Weighted cluster bounds for the Hubbard model on a chain with triangles and four sites per cell at n = 1

Spin-½ electrons move on an infinite one-dimensional lattice with sites A, B, C and D in each cell. Each cell's bonds, with the far end's cell offset in brackets, are of four types:
  α: A–B, A–D
  β: A–C, C–A(1)
  γ: B–D
  δ: C–C(1)
Coordination numbers are 4 for A and C, and 2 for B and D.

  H = −Σ_bonds t T_ij + Σ_sites U d_i,

with T_ij = Σ_σ (c†_iσ c_jσ + h.c.), n_i = n_i↑ + n_i↓ and d_i = n_i↑ n_i↓. Here t = 1 and U = 4. There is n = 1 electron per site, and e is the ground-state energy per site. How well do clusters of 2 to 8 sites, and stars, bound e from below?

Bounds are rounded outwards (lower ones down, upper ones up), and levels are rounded down unless marked “about”. Unless stated otherwise, gaps and percentages come from the printed numbers.

Single bonds. Sharing each site's terms equally among its bonds writes H − μ Σ n_i, with μ = 2, as a sum of two-site operators h.
  α, 2 per cell (1 = A, 2 = B): h = −T_12 + d_1 + 2 d_2 − 0.5 n_1 − n_2. With N = 0 to 4 electrons the lowest levels are 0, −0.75 − 0.25√17 ≥ −1.7808, −0.75 − 0.25√73 ≥ −2.8861, −0.75 − 0.25√17 ≥ −1.7808 and 0.
  β, 2 per cell (1 = A, 2 = C): h = −T_12 + (d_1 + d_2) − 0.5(n_1 + n_2). The levels are 0, −1.5, −0.5 − 0.5√17 ≥ −2.5616, −1.5 and 0.
  γ, 1 per cell (1 = B, 2 = D): h = −T_12 + 2(d_1 + d_2) − (n_1 + n_2). The levels are 0, −2, −1 − √5 ≥ −3.2361, −2 and 0.
  δ, 1 per cell (1 = C, 2 = C): the same h as β.
A cell has ⟨Σ n_i⟩ = 4, so e ≥ [2 × (−2.8861) + 2 × (−2.5616) − 3.2361 − 2.5616 + 2 × 4]/4 ≥ −2.1733.

Stars. Give each site its own terms, with μ = 2, and half of each of its bonds. Its neighbours then enter through a single orbital 2, with hopping ½√(Σt²).
  A: Σt² = 4 × 1², so h = −T_12 + 4 d_1 − 2 n_1, with lowest levels 0, −1 − √2 ≥ −2.4143, −1 − √5 ≥ −3.2361, −1 − √2 ≥ −2.4143 and 0 for N = 0 to 4.
  B and D: Σt² = 2 × 1², so h = −√0.5 T_12 + 4 d_1 − 2 n_1, with lowest levels 0, −1 − 0.5√6 ≥ −2.2248, −1 − √3 ≥ −2.7321, −1 − 0.5√6 ≥ −2.2248 and 0 for N = 0 to 4.
  C: Σt² = 4 × 1², so h = −T_12 + 4 d_1 − 2 n_1, with lowest levels 0, −1 − √2 ≥ −2.4143, −1 − √5 ≥ −3.2361, −1 − √2 ≥ −2.4143 and 0 for N = 0 to 4.
So e ≥ [−3.2361 + 2 × (−2.7321) − 3.2361 + 2 × 4]/4 = −0.9841.

Upper bounds come from trial states. Uncorrelated sites, filled at random so as to minimize just the on-site terms, have energy 0. A Hartree–Fock state in a doubled cell (local spins up to 0.40, hardly any net spin) gives e ≤ −0.5409. Matrix-product states of bond dimension 16, 40 and 100 give e ≤ −0.6757, −0.6830 and −0.6845. A gap is the distance from a lower bound to −0.6845, relative to the energy 0.6845 gained over the uncorrelated sites.

Anderson's clusters. Averaging a ground state over the lattice's symmetries keeps its energy and gives equivalent terms equal means. The equivalent sites are B ~ D. So if a cluster operator h has the same total coefficient, for each type of term, as one cell of H − μ Σ n_i, then 4e − 4μ = ⟨h⟩, which is at least the lowest level λ of h over all sectors of particle number and Sᶻ. Each bound has its own best μ, and a cluster's means refer to a mixture of the lowest states of h with the right density. Several clusters (I, II, …) may share h, and then their λ add. In equal sharing, each of them counts once for every symmetric copy that it has per cell. The table gives the lower bound on e when each total is shared equally, and when the shares are optimized. Sites are named by position, so B1 is site B of cell 1.
row | sites | shape | bonds | largest sector | equal weights | optimized | gap | seconds
(a) | A0 B0 D0; C0 A1 C1 | triangle; triangle | 2α 1γ; 2β 1δ | 9 | −0.8797 | −0.8752 | 28% | 0.1
(b) | A0 B0 C0 D0; C0 A1 B1 C1 | triangle, one dangling site; triangle, one dangling site | 2α 1β 1γ; 1α 2β 1δ | 36 | −1.1383 | −0.8476 | 24% | 0.3
(c) | C0 A1 B1 C1 D1 | two triangles | 2α 2β 1γ 1δ | 100 | −0.8130 | −0.8130 | 19% | 0.1
(d) | A0 C0 A1 B1 C1 D1 | two triangles, one dangling site | 2α 3β 1γ 1δ | 400 | −0.8574 | −0.7869 | 15% | 0.6
(e) | C0 A1 B1 C1 D1 A2 C2 | three triangles | 2α 4β 1γ 2δ | 1225 | −0.7966 | −0.7368 | 7.6% | 2
(f) | A0 B0 C0 D0 A1 B1 C1 D1 | three triangles | 4α 3β 2γ 1δ | 4900 | −0.8153 | −0.7798 | 14% | 6
With equal weights (b), (d) and (f) each lose to some smaller cluster. Optimized, (d) with 6 sites beats every equal-weight row.

Number the sites as listed, from 1. Row (a) has bonds α 12 13, γ 23 in I and β 12 23, δ 13 in II. Its optimized weights, at μ = 3.1, round to
  h on I = −2(T_12 + T_13)/2 − T_23 + 0.94 d_1 + 8(d_2 + d_3)/2 − 1.34 n_1 − 6.2(n_2 + n_3)/2.
  h on II = −2(T_12 + T_23)/2 − T_13 + 3.06 d_2 + 4(d_1 + d_3)/2 − 1.76 n_2 − 3.1(n_1 + n_3)/2.
With 0, 1, 2, … electrons the lowest levels are about 0.00, −4.70, −8.48, −9.263, −9.21, −8.04, −6.14 on I; 0.00, −3.62, −6.636, −6.639, −6.17, −4.72, −2.66 on II. The proved minima give e ≥ [−9.2629 − 6.6395 + 3.1 × 4]/4 = −0.8756. A separate certificate, not shown, has less rounded coefficients, and its own minima over all particle numbers give −0.8752.

Row (b) has bonds α 12 14, β 13, γ 24 in I and α 23, β 12 24, δ 14 in II. Its optimized weights, at μ = 2.85, round to
  h on I = −1.91(T_12 + T_14)/2 − 0.26 T_13 − T_24 + 2.43 d_1 + 7.69(d_2 + d_4)/2 − 0.08 d_3 − 1.73 n_1 − 5.58(n_2 + n_4)/2 + 0.1 n_3.
  h on II = −0.09 T_23 − 1.74(T_12 + T_24)/2 − T_14 + 1.57 d_2 + 0.31 d_3 + 4.08(d_1 + d_4)/2 − 1.12 n_2 − 0.12 n_3 − 2.95(n_1 + n_4)/2.
The levels are about 0.00, −4.46, −8.06, −8.763, −8.762, −8.758, −8.22, −6.44, −4.38 on I; 0.00, −3.20, −5.88, −6.031, −6.028, −5.78, −5.30, −3.99, −2.42 on II. The proved minima give e ≥ [−8.7627 − 6.0313 + 2.85 × 4]/4 = −0.8485. A separate certificate with less rounded coefficients gives −0.8476.

Row (d) has bonds α 34 36, β 12 23 35, γ 46, δ 25. Its optimized weights, at μ = 2.51, round to
  h = −2(T_34 + T_36)/2 − 0.31 T_12 − 0.93 T_23 − 0.76 T_35 − T_46 − T_25 + 0.08 d_1 + 3.92 d_3 + 8(d_4 + d_6)/2 + 2.45 d_2 + 1.55 d_5 + 0.04 n_1 − 2.55 n_3 − 5.02(n_4 + n_6)/2 − 1.43 n_2 − 1.08 n_5.
The levels are about 0.00, −4.75, −8.76, −11.16, −13.12, −13.188, −13.187, −13.11, −12.36, −11.14, −9.35, −6.86, −4.08. The proved minimum gives e ≥ [−13.1885 + 2.51 × 4]/4 ≥ −0.7872. A separate certificate with less rounded coefficients gives −0.7869.

Row (e) has bonds α 23 25, β 12 24 46 67, γ 35, δ 14 47. In its certificate, at μ = 2.72, h is the sum over rows of the coefficient times the average of the operators.
operators | equal share | mean at equal shares (uncertified) | optimized coefficient, rounded
T_ij on β bonds, total −2:
  T_12 | 1/4 | 0.76 | −0.44
  T_24 | 1/4 | 0.64 | −0.95
  T_46 | 1/4 | 0.60 | −0.46
  T_67 | 1/4 | 1.46 | −0.15
T_ij on δ bonds, total −1:
  T_14 | 1/2 | 1.40 | −0.56
  T_47 | 1/2 | 0.68 | −0.44
d_i on A, total 4:
  d_2 | 1/2 | 0.13 | 3.49
  d_6 | 1/2 | 0.10 | 0.51
d_i on C, total 4:
  d_1 | 1/3 | 0.17 | 0.79
  d_4 | 1/3 | 0.13 | 2.81
  d_7 | 1/3 | 0.07 | 0.4
n_i on A, total −2.72:
  n_2 | 1/2 | 0.89 | −2.39
  n_6 | 1/2 | 0.95 | −0.33
n_i on C, total −2.72:
  n_1 | 1/3 | 1.03 | −0.64
  n_4 | 1/3 | 0.90 | −1.78
  n_7 | 1/3 | 0.86 | −0.3
The terms that leave no choice add −2(T_23 + T_25)/2 − T_35 + 8(d_3 + d_5)/2 − 5.44(n_3 + n_5)/2.
The levels are about 0.00, −4.75, −8.75, −11.07, −12.79, −13.35, −13.824, −13.829, −13.803, −13.56, −13.06, −12.34, −10.64, −8.36, −5.76. The proved minimum gives e ≥ [−13.8292 + 2.72 × 4]/4 = −0.7373. A separate certificate with less rounded coefficients gives −0.7368. Equal weights let ⟨T_67⟩ exceed ⟨T_46⟩ by 0.86, and the optimum brings both to about 0.90.

Reweighting (e) gains 0.0598, or 53% of its gap at equal weights. By the unrounded bounds of separate runs, reweighting only T_ij gives 47% of that gain, only d_i gives 13% and only n_i gives 8%. Reweighting all but T_ij gives 26%, all but d_i gives 57% and all but n_i gives 48%.

The gap 0.0523 of (e) splits among the terms of H by the difference of their uncertified means:
term | coefficient per site | mean in the bound | in the best trial state | part of the gap
T_ij on α bonds | −0.5 | 0.7704 | 0.4556 | 0.157
T_ij on β bonds | −0.5 | 0.8964 | 0.9090 | −0.006
T_ij on γ bonds | −0.25 | 0.8509 | 1.3452 | −0.124
T_ij on δ bonds | −0.25 | 0.8792 | 0.6827 | 0.049
d_i on A | 1 | 0.1410 | 0.1816 | 0.041
d_i on B and D | 2 | 0.1116 | 0.0733 | −0.077
d_i on C | 1 | 0.1650 | 0.1767 | 0.012

Result: −0.7368 ≤ e ≤ −0.6845, a gap of 7.6%. The lower bound comes from the separate certificate for row (e). The best mean-field energy found, −0.5409, is too high by 0.1436 to 0.1959.